Quantum free energy of a tilted sextic well at T = 1/3

With ħ and Boltzmann's constant 1, H = p²/2 + V on the whole line, and V = (1/2)x⁶ − x² + x. Bound F = −T ln Z, where Z = tr e^(−H/T).

Bounds are rounded outwards (lower ones down, upper ones up), and the gaps between them come from the printed numbers, unless stated otherwise.

Take a Gaussian state centred at −8/15 with variances 1/5 in x and 5/4 in p. By Wick, ⟨x⁶⟩ ≈ 0.89774 and ⟨x²⟩ ≈ 0.48444, so ⟨H⟩ ≈ 0.62500 + 0.44887 − 0.48444 − 0.53333 ≈ 0.0561. The variances' product is (n + ½)² = 1/4, and that Bose occupation n gives the entropy S = (n + 1)ln(n + 1) − n ln n = 0. Any state has ⟨H⟩ − TS ≥ F (Gibbs–Bogoliubov), so F ≤ 0.0561.

Oscillator states |n⟩ of frequency 18/7 about −4/7 have ⟨H⟩ ≈ 0.073517n³ + 0.66583n² + 1.9104n + 0.056267, whose lowest values are 0.056, 2.706, 7.129, 13.765, 23.056. By Peierls's inequality their Boltzmann factors sum to at most Z, so all those with n ≤ 39 together give F ≤ 0.0562.

From below, V = (53/75)x² + x − 4096/3375 + P with P = ((1/2)x² + 16/15)(x² − 16/15)² ≥ 0. Dropping P lowers every level, and leaves a harmonic well with floor −1.56740 at −75/106 and ω² = 106/75. The floor plus T ln(2 sinh(ω/2T)), about −1.56740 + 0.58486, gives F ≥ −0.9826.

Golden–Thompson, tr e^(A+B) ≤ tr e^A e^B, puts F above its classical value: Z ≤ √(T/2π) ∫e^(−V/T). The first factor is 0.230329, and interval arithmetic puts the integral at most 39.931, so F ≥ −0.7397. Keeping ω²(x + 2/3)²/2 with the kinetic energy, for ω = 4/3, Mehler's kernel gives Z ≤ √(ω/(2π sinh(ω/T))) ∫exp((κ(x + 2/3)² − V)/T) with κ = ω²/2 − Tω tanh(ω/2T) ≈ 0.4604. The first factor is 0.08818, and with κ unrounded the integral is at most 52.16, so F ≥ −0.5087.

Jensen's inequality for paths about their centroid (Feynman–Hibbs) smears V with variance 1/(12T) = 1/4 into (1/2)x⁶ + (15/8)x⁴ + (13/32)x² + x − 17/128. The same formula then bounds Z from below, with an integral of at least 2.369188, so F ≤ 0.2019. Binding paths to their centroid with frequency ω = 5/2 (Feynman–Kleinert) cuts the variance to v = (T/ω²)(u coth u − 1) ≈ 0.146888, where u = ω/2T, and adds T ln(sinh u/u) − ω²v/2 ≈ 0.1191562. The potential is then about 0.5x⁶ + 1.102x⁴ − 0.5145x² + x − 0.003962. Unrounded, it gives an integral of at least 4.109, so F ≤ 0.0184.

Another split, picked for its gap in a larger basis, is V = (19/8)x² + x − 27/8 + P with P = ((1/2)x² + 3/2)(x² − 3/2)². Now keep P, and let Π project on the harmonic well's lowest states. The levels of ΠHΠ bound F from above. Replacing P by the smaller PΠ(ΠPΠ)⁻¹ΠP (Bazley–Fox) bounds it from below, and changes only finitely many harmonic levels, so the rest sum exactly. Gaps are relative to the estimated mean energy above V's minimum, Δ ≈ 1.44.
states | F ≥ | F ≤ | gap/Δ | time
2 | −0.175 | 0.093 | 19% | <0.01 s
4 | −0.113 | −0.011 | 7.1% | <0.01 s
6 | −0.090 | −0.063 | 1.9% | <0.01 s
8 | −0.0831 | −0.0752 | 0.55% | <0.01 s
12 | −0.0807 | −0.0794 | 0.090% | <0.01 s
16 | −0.08035 | −0.08019 | 0.011% | <0.01 s
24 | −0.0802761 | −0.0802712 | 0.00034% | <0.01 s
32 | −0.0802751 | −0.0802733 | 0.00013% | <0.01 s
With 12 states the first levels lie in [−0.078, −0.076], [1.500, 1.505], [3.62, 3.64], [6.35, 6.42], [9.56, 9.75]. With the first split, 12 states would leave an unrounded gap of 1.4% of Δ.

These are the bounds on F over a range of temperatures, with each simple method's parameters chosen anew.
T | harmonic: F ≥ | classical: F ≥ | Mehler: F ≥ | 32 states | Gaussian: F ≤ | Peierls: F ≤ | Hibbs: F ≤ | Kleinert: F ≤
4/3 | −1.644 | −0.757 | −0.677 | [−0.504, −0.503] | −0.191 | −0.240 | −0.474 | −0.484
2/3 | −1.101 | −0.550 | −0.421 | [−0.140, −0.139] | 0.042 | 0.041 | −0.039 | −0.086
1/3 | −0.983 | −0.740 | −0.509 | [−0.081, −0.080] | 0.057 | 0.057 | 0.202 | 0.019
1/6 | −0.969 | −0.995 | −0.664 | [−0.078, −0.077] | 0.057 | 0.056 | 0.876 | 0.047
1/12 | −0.969 | −1.188 | −0.787 | [−0.078, −0.077] | 0.057 | 0.056 | 6.853 | 0.054